Ground state of 13 particles with the Riesz repulsion 1/r⁴ in a hard-walled ball

13 identical classical particles are confined to the ball ρ ≤ 1 in 3 dimensions. Each of the 78 pairs adds v = 1/r⁴, with r the straight-line distance. Enclose the lowest energy E₀ over all configurations.

Bounds are rounded outwards (lower ones down, upper ones up). Gaps come from the printed bounds.

The tangent in r² at r = 1.47 gives v ≥ 0.64246 − 0.19822r² (rounded outwards). All points lie in a ball of squared radius 1, so Σ_pairs r² ≤ 169, and E₀ ≥ 16.6.

The best of 600 numerical descents (point group C2v), with its particles grouped by ρ, and with distances and energies from the unrounded positions:
particles | ρ | nearest r | Σv within
13 | 1 | 0.89 to 1 | 37.82
The total, verified and rounded up, gives E₀ ≤ 37.9.

Let K(x, x′) = Σ_m K_m(ρ, ρ′) P_m(cos γ), with Legendre polynomials of the angle γ at the centre. If each K_m is a positive semidefinite form in a few functions of ρ, then Σ_ij K, with i = j included, is a sum of squares. Subtracting it and sharing the one-body terms among the pairs gives E₀ ≥ 78 min [v − 2K(x, x′) + W(x) + W(x′)] with W = −K(x, x)/12. With functions adapted to the trial configuration above, a semidefinite program picks K at sampled positions, and the minimum is then bounded rigorously on small cells that cover all positions. Its dual, the relaxed optimum, is a pair distribution that no configuration need have. The table gives its (uncertified) particle count and mean ρ. Gaps are relative to 13a|v′(a)| = 71.3, with a = 0.924 the median nearest distance.
functions for m = 0, 1, … | relaxed optimum | lower bound | gap | seconds
2 1 1 | 13 at 1 | 24.9 | 18% | 5.7
3 2 1 1 1 | 13 at 1 | 36.1 | 2.5% | 6.6
4 2 2 2 1 1 | 13 at 1 | 36.6 | 1.8% | 5.1
5 3 3 2 2 1 1 1 | 13 at 1 | 36.6 | 1.8% | 5.2
5 3 3 2 2 2 2 1 1 0 1 0 1 | 13 at 1 | 36.7 | 1.7% | 6.1

A harmonic costs nothing on a thin shell where its own sum vanishes. On the trial's largest row, the unrounded angles give Σ_ij P_m(cos γ) = 0.01, 0.03, 0.23, 0.08, 3.36, 43.52, 21.25, 5.05, 0.71, 11.12, 11.24, 22.78 for m = 1 to 12. Of the best kernel's gap of 1.2 (with shares from unrounded values), 37% is the trial's Σ_ij K, led by m = 5 (19%) and m = 3 (12%). Passing from sampled positions to whole cells loses 1%, and the rest is pairs above the minimum.

In all, 36.7 ≤ E₀ ≤ 37.9, a gap of 1.7% against the tangent's 30%.